Rydberg blockade on a 7-site fragment of the face-centred cubic lattice, at detuning Δ = 3

Among 7 atoms, the blockaded pairs are 1–3, 1–4, 2–4, 2–6, 3–4, 3–5, 3–6, 3–7, 4–6, 4–7, 5–6, 6–7. No such pair may be doubly excited. In units of half the Rabi frequency, H = −Σ σˣᵢ − Δk on the allowed configurations, where k counts excited atoms and Δ = 3. Bound the lowest energy E₀.

Bounds, including those on Hψ/ψ, ⟨k⟩ and the cliques' levels, are rounded outwards (lower ones down, upper ones up). Widths come from the printed bounds.

Keeping the blockade only inside the cliques {1}, {2}, {3,4,6,7}, {5} enlarges the space, which can only lower the energy. Each clique is then a superatom whose drive grows as √size, with lowest level −(3 + √(9 + 4×4))/2 = −4 and −(3 + √(9 + 4×1))/2 > −3.303, so E₀ ≥ −4 − 3×3.303 = −13.909.

Off-diagonal elements are ≤ 0, so E₀ ≥ min Hψ/ψ for any ψ > 0 (Barta). The N(k) configurations with k excitations leave at most F(k) atoms free to be excited. Take ψ = 2ᵏ. Then Hψ/ψ (last column) is lowest for an excited set that leaves the most free:
k | N | such a set | its free atoms | F | −k/2 − 3k − 2F ≥
0 | 1 | {} | {1…7} | 7 | −14
1 | 7 | {1} | {2,5,6,7} | 4 | −11.5
2 | 9 | {1,2} | {5,7} | 2 | −11
3 | 4 | {1,2,5} | {7} | 1 | −12.5
4 | 1 | {1,2,5,7} | {} | 0 | −14
So this ψ gives E₀ ≥ −14.00. From above, ψ = 3.8ᵏ weights the rows by N×14.44ᵏ ≈ 1, 101, 1877, 12,044, 43,478. The unrounded weights give ⟨k⟩ ≥ 3.719, so E₀ ≤ −(3 + 2/3.8)⟨k⟩ ≤ −13.11.

Now let ψ be any function of k. Barta gives E₀ ≥ −13.22 if every ratio r(k) = ψ(k+1)/ψ(k) has F(k)r(k) ≤ 13.22 − 3k − k/r(k−1). Rounding each down:
  r(0) = 13.22/7 → 1.888
  r(1) = (13.22 − 3 − 1/1.888)/4 → 2.422
  r(2) = (13.22 − 6 − 2/2.422)/2 → 3.197
  r(3) = (13.22 − 9 − 3/3.197)/1 → 3.281
and finally 13.22 − 12 − 4/3.281 ≈ 0.00086 ≥ 0. This is a tridiagonal eigenproblem with squared off-diagonals (k+1)F(k) = 7, 8, 6, 4. Rayleigh's upper bound replaces F(k) by its mean (k+1)N(k+1)/N(k), giving 7, 2²×9/7 ≈ 5.14, 3²×4/9 ≈ 4.00, 4²×1/4 ≈ 4.00.

Or each excited atom brings its own factor:
atoms | neighbours | factor | true occupation ≈
1, 2, 5 | 1: {3,4} | 3.2 | 0.92
7 | 7: {3,4,6} | 3.2 | 0.92
3, 4, 6 | 3: {1,4,5,6,7} | 0.14 | <0.0001
Of the 22 configurations, none is worse than the first of these three:
  {2,3} excited, none free: −6 − 1/3.2 − 1/0.14 ≥ −13.456
  {3} excited, {2} free: −3 − 1/0.14 − 3.2 ≥ −13.343
  {1,2,5,7} excited, none free: −12 − 4/3.2 ≥ −13.250
So E₀ ≥ −13.456, against −14.00 with one factor.

Barta's and Rayleigh's bounds, each optimized separately, with parameters counted after symmetry and widths relative to the 1.211364 that driving provably gains below −12:
  ψ(k), from the two tridiagonal eigenvalues (4 parameters): [−13.2193, −13.1338], 7.1%
  a factor per excited atom (3 parameters): [−13.2485, −13.2113], 3.1%
  × a function of k (6 parameters): [−13.211449, −13.211363], 0.0071%
  × a factor per free atom (7 parameters): [−13.211449, −13.211364], 0.0070%
  × second-neighbour pair factors (9 parameters): [−13.211366, −13.211364], <0.001%
  eigenvector (all 22 configurations): [−13.211365, −13.211364]

Eigenvectors also give E₀ ≥ −12.3012 at Δ = 2.75 and −14.1324 at 3.25. By concavity in Δ, the ground state's ⟨k⟩ lies between 4(13.211364 − 12.3012) = 3.640656 and 4(14.1324 − 13.211364) = 3.684144. So a measurement finds the one maximum independent set with probability ≥ ⟨k⟩ − 3 ≥ 0.640656 (numerically 0.70).